Three-spin clusters in a Heisenberg magnet on an open ladder of four rungs

Site i has spin sᵢ and spin vector Sᵢ (ħ = 1). Enclose the lowest eigenvalue E₀ of
  (a) H = S₁·S₂ + 4S₁·S₃ + 4S₂·S₄ + S₃·S₄ + 4S₃·S₅ + 4S₄·S₆ + S₅·S₆ + 4S₅·S₇ + 4S₆·S₈ + S₇·S₈, with all spins 1/2
  (b) H = 5S₁·S₂ + 4S₁·S₃ + 5S₂·S₄ + 4S₃·S₄ + 4S₃·S₅ + 5S₄·S₆ + 4S₅·S₆ + 4S₅·S₇ + 5S₆·S₈ + 5S₇·S₈, with all spins 1/2

Bounds are rounded outwards (lower ones down, upper ones up). Percentages come from the rounded numbers as printed.

(a) Giving each term its own lowest eigenvalue, E₀ ≥ −21. On the doublets of three spins ½, the swaps 2Sᵢ·Sⱼ + ½ act as reflections in mirrors 60° apart. So a cluster with couplings u, v, w has the levels −(u + v + w)/4 ± R/2, with R² = u² + v² + w² − uv − uw − vw, and a quartet at (u + v + w)/4. Split H into these parts:
  S₁·S₂ + (4/3)S₂·S₄ has R² = 1 + 16/9 − 4/3 = 13/9, minimum −7/12 − √13/6
  4S₁·S₃ + 3S₃·S₅ has R² = 16 + 9 − 12 = 13, minimum −7/4 − √13/2
  (4/3)S₂·S₄ + S₃·S₄ has R² = 16/9 + 1 − 4/3 = 13/9, minimum −7/12 − √13/6
  (4/3)S₂·S₄ + S₄·S₆ has R² = 13/9, minimum −7/12 − √13/6
  S₃·S₅ + (4/3)S₅·S₇ has R² = 13/9, minimum −7/12 − √13/6
  3S₄·S₆ + 4S₆·S₈ has R² = 9 + 16 − 12 = 13, minimum −7/4 − √13/2
  S₅·S₆ + (4/3)S₅·S₇ has R² = 13/9, minimum −7/12 − √13/6
  (4/3)S₅·S₇ + S₇·S₈ has R² = 13/9, minimum −7/12 − √13/6
The shared terms add up: 4/3 + 4/3 + 4/3 = 4 for S₂·S₄, S₅·S₇; 3 + 1 = 4 for S₃·S₅; 1 + 3 = 4 for S₄·S₆. So E₀ ≥ −7 − 2√13 ≥ −14.2112.

For an upper bound, take 2a − b − c, where a = (1,3)(2,4)(5,7)(6,8), b = (1,3)(2,8)(4,6)(5,7), c = (1,7)(2,4)(3,5)(6,8) are products of singlets (↑↓ − ↓↑)/√2. Between two of them, Sᵢ·Sⱼ is −3/4 or 3/4 times the overlap if their bonds link i to j in an odd or even number of steps, and otherwise 0. So
  ⟨a|H|a⟩ = (3/4)(−4 − 4 − 4 − 4) = −12
  ⟨a|b⟩ = −1/2, ⟨a|H|b⟩ = (−3/8)(−4 − 4 − 4 − 4 − 4) = 15/2
  ⟨a|c⟩ = −1/2, ⟨a|H|c⟩ = (−3/8)(−4 − 4 − 4 − 4 − 4) = 15/2
  ⟨b|H|b⟩ = (3/4)(−4 − 4 − 4) = −9
  ⟨b|c⟩ = 1/4, ⟨b|H|c⟩ = (3/16)(−4 − 4 − 4 − 4 − 4 − 4) = −9/2
  ⟨c|H|c⟩ = (3/4)(−4 − 4 − 4) = −9
and ⟨H⟩ = [4·(−12) − 4·(15/2) − 4·(15/2) − 9 + 2·(−9/2) − 9]/[4 − 4·(−1/2) − 4·(−1/2) + 1 + 2·(1/4) + 1] = −90/7 ≤ −12.8571.

Hence −14.2112 ≤ E₀ ≤ −12.8571, a gap of 11% of the trial energy's depth below the spectrum's mean (at 0). Numerically (uncertified) E₀ ≈ −13.1789, so the lower bound has 76% of the slack.

(b) Term by term, E₀ ≥ −135/4. Split H into these parts:
  4S₁·S₂ + 4S₁·S₃ has R² = 16 + 16 − 16 = 16, minimum −4
  S₁·S₂ + S₂·S₄ has R² = 1 + 1 − 1 = 1, minimum −1
  (7/2)S₂·S₄ + (7/2)S₃·S₄ has R² = 49/4 + 49/4 − 49/4 = 49/4, minimum −7/2
  (1/2)S₂·S₄ + (1/2)S₄·S₆ has R² = 1/4 + 1/4 − 1/4 = 1/4, minimum −1/2
  (1/2)S₃·S₄ + (1/2)S₄·S₆ has R² = 1/4, minimum −1/2
  4S₃·S₅ + 4S₅·S₆ has R² = 16, minimum −4
  4S₄·S₆ + 4S₆·S₈ has R² = 16, minimum −4
  4S₅·S₇ + 4S₇·S₈ has R² = 16, minimum −4
  S₆·S₈ + S₇·S₈ has R² = 1, minimum −1
Here 4 + 1 = 5 for S₁·S₂, S₆·S₈, S₇·S₈; 1 + 7/2 + 1/2 = 5 for S₂·S₄; 7/2 + 1/2 = 4 for S₃·S₄; 1/2 + 1/2 + 4 = 5 for S₄·S₆. So E₀ ≥ −45/2 = −22.5.

For an upper bound, take 4a + 5b + 4c + 3d, where a = (1,2)(3,4)(5,7)(6,8), b = (1,2)(3,5)(4,6)(7,8), c = (1,3)(2,4)(5,6)(7,8), d = (1,3)(2,4)(5,7)(6,8). So
  ⟨a|H|a⟩ = (3/4)(−5 − 4 − 4 − 5) = −27/2
  ⟨a|b⟩ = 1/4, ⟨a|H|b⟩ = (3/16)(−5 − 4 − 4 − 5 − 4 − 4 − 5 − 5) = −27/4
  ⟨a|c⟩ = 1/4, ⟨a|H|c⟩ = (3/16)(−5 − 4 − 5 − 4 − 4 − 4 − 5 − 5) = −27/4
  ⟨a|d⟩ = 1/2, ⟨a|H|d⟩ = (3/8)(−5 − 4 − 5 − 4 − 4 − 5) = −81/8
  ⟨b|H|b⟩ = (3/4)(−5 − 4 − 5 − 5) = −57/4
  ⟨b|c⟩ = 1/4, ⟨b|H|c⟩ = (3/16)(−5 − 4 − 5 − 4 − 4 − 5 − 4 − 5) = −27/4
  ⟨b|d⟩ = 1/8, ⟨b|H|d⟩ = (3/32)(−5 − 4 − 5 − 4 − 4 − 5 − 4 − 4 − 5 − 5) = −135/32
  ⟨c|H|c⟩ = (3/4)(−4 − 5 − 4 − 5) = −27/2
  ⟨c|d⟩ = 1/2, ⟨c|H|d⟩ = (3/8)(−4 − 5 − 4 − 4 − 5 − 5) = −81/8
  ⟨d|H|d⟩ = (3/4)(−4 − 5 − 4 − 5) = −27/2
and ⟨H⟩ = [16·(−27/2) + 40·(−27/4) + 32·(−27/4) + 24·(−81/8) + 25·(−57/4) + 40·(−27/4) + 30·(−135/32) + 16·(−27/2) + 24·(−81/8) + 9·(−27/2)]/[16 + 40·(1/4) + 32·(1/4) + 24·(1/2) + 25 + 40·(1/4) + 30·(1/8) + 16 + 24·(1/2) + 9] ≤ −18.7130.

Hence −22.5 ≤ E₀ ≤ −18.7130, a gap of 20% of the trial energy's depth below the spectrum's mean (at 0). Numerically E₀ ≈ −19.4309, so the lower bound has 81% of the slack.